A strict-correlation bound on the ground state of three electrons hopping on 8 sites in a row

A finite lattice model has three spin-polarized electrons, at most one per site. The sites are at A 0, B 1, C 2, D 3, E 4, F 5, G 6, H 7. The Coulomb pair energy 60/r is rounded to w = 60, 30, 20, 15, 12, 10, 9 at distances r = 1, 2, 3, 4, 5, 6, 7. A uniform field, adding 3 per unit of the first coordinate, gives the rounded site energies v = A 0, B 3, C 6, D 9, E 12, F 15, G 18, H 21. With n_i counting the particles on site i, the Hamiltonian is Ĥ = T + Σ v_i n_i + W, where W is the total repulsion and T hops with amplitude −t = −5 along the bonds AB, BC, CD, DE, EF, FG, GH. E₀ is its lowest eigenvalue.

Bounds are rounded outwards (lower ones down, upper ones up). Gaps come from the printed numbers.

The pair energies are
   B  C  D  E  F  G  H
A 60 30 20 15 12 10  9
B    60 30 20 15 12 10
C       60 30 20 15 12
D          60 30 20 15
E             60 30 20
F                60 30
G                   60

Upper bounds. Without hopping, the best configuration (list of occupied sites) is ADH, with repulsion 20 + 9 + 15 = 44 and site energy 30, so E₀ ≤ 74. A trial vector from diagonalizing 56 states gives E₀ ≤ 62.44, with ⟨n⟩ = A 0.91, B 0.09, C 0.20, D 0.60, E 0.19, F 0.05, G 0.38, H 0.58. Gaps are relative to the 11.56 that hopping gains.

Lower bounds. For any potential u, Ĥ = (T + Σ (v_i + u_i) n_i) + (W − Σ u_i n_i). The first part describes free fermions, and is at least the sum of its lowest filled levels, which are rounded down here. The second is classical, and is at least its minimum over the 56 configurations.
1. Take u = 0. The filled levels sum to −4.91 + 0.76 + 5.12 = 0.97. The classical minimum is 44, at ADH (tied with AEH). So E₀ ≥ 44.97 (gap 151%).
2. Take u = −v, which leaves bare hopping. The filled levels sum to −9.40 − 7.67 − 5.00 = −22.07. The classical minimum is 44 + 30 = 74, at ADH. So E₀ ≥ 51.93 (gap 91%).
3. Take the mean field of the trial occupations, Σ_{j≠i} w_ij ⟨n_j⟩, rounded and shifted: u = (0, 64, 52, 26, 47, 50, 33, 13). The filled levels sum to −0.38 + 32.57 + 32.98 = 65.17. The classical minimum is 62 − 144 = −82, at BEG. So E₀ ≥ −16.83 (gap 686%).
4. Maximize over u, which is Kohn–Sham theory with the strictly correlated functional, and round: u = (16, 22, 17, 12, 12, 13, 6, 0). The filled levels sum to 12.78 + 14.74 + 16.44 = 43.96. The classical minimum is 62 − 46 = 16, at ACF (tied with ACG, ADG, ADH, AEH and BEH). So E₀ ≥ 59.96 (gap 21%).

Before u is rounded, mixtures of the free ground states and of the classical minima share one density, A 0.79, B 0.21, C 0.27, D 0.51, E 0.23, F 0.13, G 0.41, H 0.46 (uncertified; rounding makes them total 3.01). The determinant of the filled levels is itself a trial state, with energy at most 66.1. The gap of 2.48 has two sources: the trial vector lies 1.21 above step 4's sum of levels and 1.27 above its classical minimum. Eight of the vector's likeliest configurations are
configuration | repulsion W | Σu | W − Σu above its minimum | probability
ADH | 20 + 9 + 15 = 44 | 28 | 0 | 0.308
ADG | 20 + 10 + 20 = 50 | 34 | 0 | 0.213
AEH | 15 + 9 + 20 = 44 | 28 | 0 | 0.116
ACH | 30 + 9 + 12 = 51 | 33 | 2 | 0.093
ACG | 30 + 10 + 15 = 55 | 39 | 0 | 0.088
AEG | 15 + 10 + 30 = 55 | 34 | 5 | 0.044
BDH | 30 + 10 + 15 = 55 | 34 | 5 | 0.031
ADF | 20 + 12 + 30 = 62 | 41 | 5 | 0.021

Changing the hopping, with u optimized anew and each gap relative to that hopping's gain:
t | E₀ ≥, with u = 0 | E₀ ≥, best u | E₀ ≤ | gap
1 | 52.6 | 72.904 | 73.114 | 24%
3 | 50.0 | 67.28 | 68.48 | 22%
5 | 44.9 | 59.96 | 62.44 | 21%
10 | 26.9 | 39.76 | 44.85 | 17%
30 | −58.4 | −44.57 | −36.69 | 7.1%
100 | −366.1 | −350.19 | −341.17 | 2.2%